From D towards DQG, one inequality at a time: silylphosphaethyne (H₃SiCP) with Si–C at 2.7 Å, (8e, 7o)

The model geometry is C3v, with these bond lengths in Å: C–P 1.55; Si–C 1.84; each Si–H 1.49. Angles: P–C–Si 180°, H1–Si–C 110°. From there Si–C is set to 2.7 Å, the pieces moving rigidly. H is the Coulomb Hamiltonian of 8 electrons in the 7 natural orbitals of a ¹A′ CASSCF/cc-pVDZ solution, with 15 inner orbitals (12 a′, 3 a″) kept full. This finite model is defined by its integrals in double precision, and its lower bounds say nothing about the continuum.

Orbitals (Cs labels; main atomic weights):
1 (a′): mixed; P 3p 49%, P 3s 28%
2 (a′), 3 (a″): π(C–P); P 3p 52%, C 2p 47%
4 (a′): σ(Si–C); C 2p 39%, Si 3p 29%, C 2s 25%
5 (a′): σ*(Si–C); Si 3p 44%, C 2p 20%, C 2s 14%
6 (a′), 7 (a″): π*(C–P); C 2p 52%, P 3p 48%

The determinant Φ with occupations |2222000⟩ lies at −669.1272 hartree. E is H's lowest singlet eigenvalue, in millihartree (mEh) from there, and −E will be called the correlation energy. Starting from the D lower bound, how much does each short violated inequality of type Q or G buy?

Energy bounds are rounded outwards (lower ones down, upper ones up). The gaps and percentages that follow come from the printed numbers.

⟨H⟩ is linear in the one- and two-electron density matrices (the moments), so its minimum under conditions that every state obeys is a lower bound, here certified in interval arithmetic. The minimizing moments are called the optimum. With annihilators a, occupations n = a†a and their total N, ⟨B†B⟩ ≥ 0 for any linear combination B of monomials aa (D), a†a† (Q) or a†a (G). The moments are spin-invariant, and obey the sum rules ⟨X(N − 8)⟩ = ⟨XS_z⟩ = 0 for X = 1 or a†a.

Full CI (260 ¹A′ functions) gives a state Ψ with the leading weights |2222000⟩ 0.861, |2220200⟩ 0.037, |2112011⟩ 0.024, |2022020⟩ 0.021, |2202002⟩ 0.021, |2121110⟩ 0.0079 and occupations 1.986, 1.912, 1.912, 1.895, 0.108, 0.094, 0.094. Ψ proves E ≤ −120.11 and is numerically exact, so a lower bound's gap to that is its own slack. D gives E ≥ −2730.3, a gap of 2173% of the correlation energy, and DQG gives E ≥ −133.39 (11%, in 0.3 s). Each step below finds a few monomials that expose a violation in the last optimum, imposes the condition on all their combinations (a small block of its matrix), and minimizes again. Progress is given as a share of the way from D to DQG. Moments are uncertified, and those of the D optimum include the occupations 3.909, 0.017, 0.017, 3.456, 0.563, 0.019, 0.019.

Step 1. The optimum violates G on orbitals 1 [mixed] and 4 [σ(Si–C)]. For B = a†₁↑a₄↓, B†B = (1−n₁↑)n₄↓ = n₄↓ − n₁↑n₄↓ has the mean 0.006 in Ψ, but −4.892 in that optimum. Then E ≥ −2492.9, up by 237.4, and 9.1% of the way.

Step 2. The optimum violates Q on orbital 4 [σ(Si–C)]. For B = a†₄↑a†₄↓, B†B = (1−n₄↑)(1−n₄↓) = 1 − n₄↑ − n₄↓ + n₄↑n₄↓ has the mean 0.042 in Ψ, but −2.014 in that optimum. Then E ≥ −1999.4, up by 493.5, and 28% of the way.

Step 3. The optimum violates G on orbitals 1 [mixed] and 5 [σ*(Si–C)]. For B = a†₁↑a₅↓, B†B = (1−n₁↑)n₅↓ = n₅↓ − n₁↑n₅↓ has the mean 0.001 in Ψ, but −0.703 in that optimum. Then E ≥ −1982.2, up by 17.2, and 29% of the way.

Step 4. The optimum violates G on orbitals 1 [mixed] and 2 [π(C–P)]. Take B₁ = a†₂↑a₁↑ and B₂ = a†₂↓a₁↓.
rounded mean of | Ψ | after step 3
B₁†B₁ = n₁↑(1−n₂↑) = n₁↑ − n₁↑n₂↑ | 0.044 | −0.173
B₂†B₂ = n₁↓(1−n₂↓) = n₁↓ − n₁↓n₂↓ | 0.044 | −0.173
B₁†B₂ = a†₁↑a₂↑a†₂↓a₁↓ = −a†₁↑a†₂↓a₂↑a₁↓ | 0.001 | −0.434
The last column's −0.173 for B₁ is already impossible, and the cross term makes it worse. For B = B₁ + B₂, ⟨B†B⟩ = −0.173 − 0.173 − 2×0.434 = −1.214, against 0.090 in Ψ. Then E ≥ −1981.6, up by 0.6, and 29% of the way.

Step 5. The optimum violates G on orbitals 3 [π(C–P)], 4 [σ(Si–C)] and 5 [σ*(Si–C)]. Take B₁ = a†₄↑a₃↓ and B₂ = a†₅↑a₃↓.
rounded mean of | Ψ | after step 4
B₁†B₁ = n₃↓(1−n₄↑) = n₃↓ − n₃↓n₄↑ | 0.046 | 0.112
B₂†B₂ = n₃↓(1−n₅↑) = n₃↓ − n₃↓n₅↑ | 0.908 | −0.073
B₁†B₂ = −n₃↓a†₅↑a₄↑ | 0.001 | 0.962
The last column's −0.073 for B₂ is already impossible, and the cross term makes it worse. For B = B₁ − B₂, ⟨B†B⟩ = 0.112 − 0.073 − 2×0.962 = −1.885, against 0.952 in Ψ. Then E ≥ −1978.1, up by 3.5, and 29% of the way.

Step 6. The optimum violates G on orbital 3 [π(C–P)]. For B = a†₃↑a₃↓, B†B = (1−n₃↑)n₃↓ = n₃↓ − n₃↑n₃↓ has the mean 0.018 in Ψ, but −0.865 in that optimum. Then E ≥ −1975.5, up by 2.6, and 29% of the way.

Step 7. The optimum violates G on orbitals 2 [π(C–P)], 4 [σ(Si–C)] and 5 [σ*(Si–C)]. Take B₁ = a†₄↑a₂↓ and B₂ = a†₅↑a₂↓.
rounded mean of | Ψ | after step 6
B₁†B₁ = n₂↓(1−n₄↑) = n₂↓ − n₂↓n₄↑ | 0.046 | −0.014
B₂†B₂ = n₂↓(1−n₅↑) = n₂↓ − n₂↓n₅↑ | 0.908 | −0.122
B₁†B₂ = −n₂↓a†₅↑a₄↑ | 0.001 | 0.742
The last column's −0.122 for B₂ is already impossible, and the cross term makes it worse. For B = B₁ − B₂, ⟨B†B⟩ = −0.014 − 0.122 − 2×0.742 = −1.620, against 0.952 in Ψ. Then E ≥ −1925.7, up by 49.8, and 31% of the way.

Step 8. The optimum violates G on orbitals 1 [mixed] and 3 [π(C–P)]. For B = a†₁↑a₃↑, B†B = (1−n₁↑)n₃↑ = n₃↑ − n₁↑n₃↑ has the mean 0.007 in Ψ, but −0.889 in that optimum. Then E ≥ −1861.2, up by 64.5, and 33% of the way.

Step 9. The optimum violates G on orbitals 1 [mixed], 3 [π(C–P)] and 4 [σ(Si–C)]. Take B₁ = a†₄↑a₃↑ and B₂ = a†₁↑a₃↑.
rounded mean of | Ψ | after step 8
B₁†B₁ = n₃↑(1−n₄↑) = n₃↑ − n₃↑n₄↑ | 0.050 | 0.136
B₂†B₂ = (1−n₁↑)n₃↑ = n₃↑ − n₁↑n₃↑ | 0.007 | 0.000
B₁†B₂ = −n₃↑a†₁↑a₄↑ | 0.000 | 0.821
In the last column B₂ has a mean square of about zero, which by Cauchy–Schwarz leaves no room for such a cross term. For B = B₁ − B₂, ⟨B†B⟩ = 0.136 + 0.000 − 2×0.821 = −1.506, against 0.057 in Ψ. Then E ≥ −1839.0, up by 22.2, and 34% of the way.

Step 10. The optimum violates G on orbitals 1 [mixed], 3 [π(C–P)] and 7 [π*(C–P)]. Take B₁ = a†₁↑a₃↑ and B₂ = a†₁↑a₇↑.
rounded mean of | Ψ | after step 9
B₁†B₁ = (1−n₁↑)n₃↑ = n₃↑ − n₁↑n₃↑ | 0.007 | 0.014
B₂†B₂ = (1−n₁↑)n₇↑ = n₇↑ − n₁↑n₇↑ | 0.003 | −0.204
B₁†B₂ = (1 − n₁↑)a†₃↑a₇↑ | 0.000 | −0.619
The last column's −0.204 for B₂ is already impossible, and the cross term makes it worse. For B = B₁ + B₂, ⟨B†B⟩ = 0.014 − 0.204 − 2×0.619 = −1.428, against 0.010 in Ψ. Then E ≥ −1816.1, up by 22.9, and 35% of the way.

Some later steps, taken in the same way:
step | type | the block's lowest eigenvalue | E ≥ | of the way | gap over −E
15 | G | −0.86 | −1624.8 | 43% | 1253%
20 | G | −0.56 | −1571.3 | 45% | 1208%
30 | Q | −0.34 | −1454.5 | 49% | 1111%
40 | Q | −0.25 | −1398.4 | 51% | 1064%

At step 10, withdrawing the block of step 1, 2, 3, 4, 5, 6, 7, 8, 9 or 10 would cost 104.5, 105.9, 61.7, 94.2, 116.1, under 0.1, 118.1, under 0.1, 20.7 or 22.9 mEh. After step 40, the whole matrices still have an eigenvalue of −0.87 in Q and −3.5 in G.